Spectral gap of a quantum graph with nine vertices and 16 wires

The wires are AB, AD, AE, AI, BE, BI, CD, CF, DE, DH, EH, FG, FH, GH of length 1; BC, GI of length 3. The Hamiltonian is −d²/dx², with ψ continuous and outgoing slopes that add up to zero at each vertex, so λ₁ = 0. Bound the gap λ₂. Then enclose the next levels.

Bounds are rounded outwards (lower ones down, upper ones up). Percentages and ratios come from the printed bounds.

No single cut disconnects the graph, so rearrangement compares it with a ring of the same length 20: λ₂ ≥ π²/100 ≥ 0.0986.

From above, take ψ linear on each wire, with A = −7, B = −8, C = 5, D = 0, E = −3, F = 10, G = 10, H = 6, I = −8.

wire | ℓ | ∫ψ′² | ∫ψ | ∫ψ²
AB | 1 | 1 | −15/2 | 169/3
AD | 1 | 49 | −7/2 | 49/3
AE | 1 | 16 | −5 | 79/3
AI | 1 | 1 | −15/2 | 169/3
BC | 3 | 169/3 | −9/2 | 49
BE | 1 | 25 | −11/2 | 97/3
BI | 1 | 0 | −8 | 64
CD | 1 | 25 | 5/2 | 25/3
CF | 1 | 25 | 15/2 | 175/3
DE | 1 | 9 | −3/2 | 3
DH | 1 | 36 | 3 | 12
EH | 1 | 81 | 3/2 | 9
FG | 1 | 0 | 10 | 100
FH | 1 | 16 | 8 | 196/3
GH | 1 | 16 | 8 | 196/3
GI | 3 | 108 | 3 | 84
all | 20 | 1393/3 | 1/2 | 706

With its mean removed, λ₂ ≤ (1393/3)/(706 − (1/2)²/20) = 111440/169437 ≤ 0.6578.

On all such functions, ∫ψ′² − 0.63∫ψ² has the diagonal (3.16, 2.073, 1.283, 3.16, 3.16, 2.37, 1.283, 3.16, 1.283) and the off-diagonals −1.105 for ℓ = 1 and −0.6483 for ℓ = 3. Of its pivots 3.16, 1.69, 1.03, 1.17, −4.34, 2.50, 0.794, 3.83, 0.248, one is negative, so these functions' gap exceeds 0.63. The rest of a general ψ vanishes at the vertices, adds its energy without a cross term, and costs at least π²/9. By Cauchy–Schwarz, 1/λ₂ ≤ 1/0.63 + 9/π², so λ₂ ≥ 0.4001. Dividing the wires into equal elements, the same two arguments give:

length | nodes | lower | upper | width/upper | time
1 | 13 | 0.575 | 0.612 | 6.0% | 1 ms
1/2 | 33 | 0.5806 | 0.5894 | 1.5% | 2 ms
1/4 | 73 | 0.5818 | 0.5841 | 0.39% | 5 ms
1/8 | 153 | 0.58215 | 0.58269 | 0.093% | 10 ms

On a wire of length ℓ, a solution of energy k² is fixed by its end values, which allows an exact count. The number of levels below k² is Σ⌊kℓ/π⌋ plus the number of negative Gaussian pivots of the vertex matrix with diagonal Σ cot kℓ and off-diagonals −1/sin kℓ.

Here every kℓ is below π, so only the pivots count.

k | pivots, A to I | count
0.76305 | 4.18, 1.76, 0.216, −11.8, 10.3, 3.07, 0.536, 0.024, 0.0019 | 1
0.76306 | 4.18, 1.76, 0.216, −11.9, 10.3, 3.07, 0.535, 0.023, −0.025 | 2

The count alone gives 0.582245 ≤ λ₂ ≤ 0.582261, and its lower bound is 5.9 times the first one.

The same count encloses the next levels, here beside Friedlander's lower bound (nπ/40)² and the levels ((n − 1)π/20)² of an interval, which are no bound in general.

n | Friedlander | interval | lower | upper
3 | 0.0555 | 0.0987 | 0.6372 | 0.6373
4 | 0.0986 | 0.222 | 0.9105 | 0.9106
5 | 0.154 | 0.395 | 1.769 | 1.771
6 | 0.222 | 0.617 | 2.196 | 2.197
7 | 0.302 | 0.888 | 2.895 | 2.897
8 | 0.394 | 1.21 | 3.288 | 3.289
9 | 0.499 | 1.58 | 3.632 | 3.634
10 | 0.616 | 2.00 | 4.138 | 4.139
11 | 0.746 | 2.47 | 4.830 | 4.832
12 | 0.888 | 2.99 | 6.119 | 6.120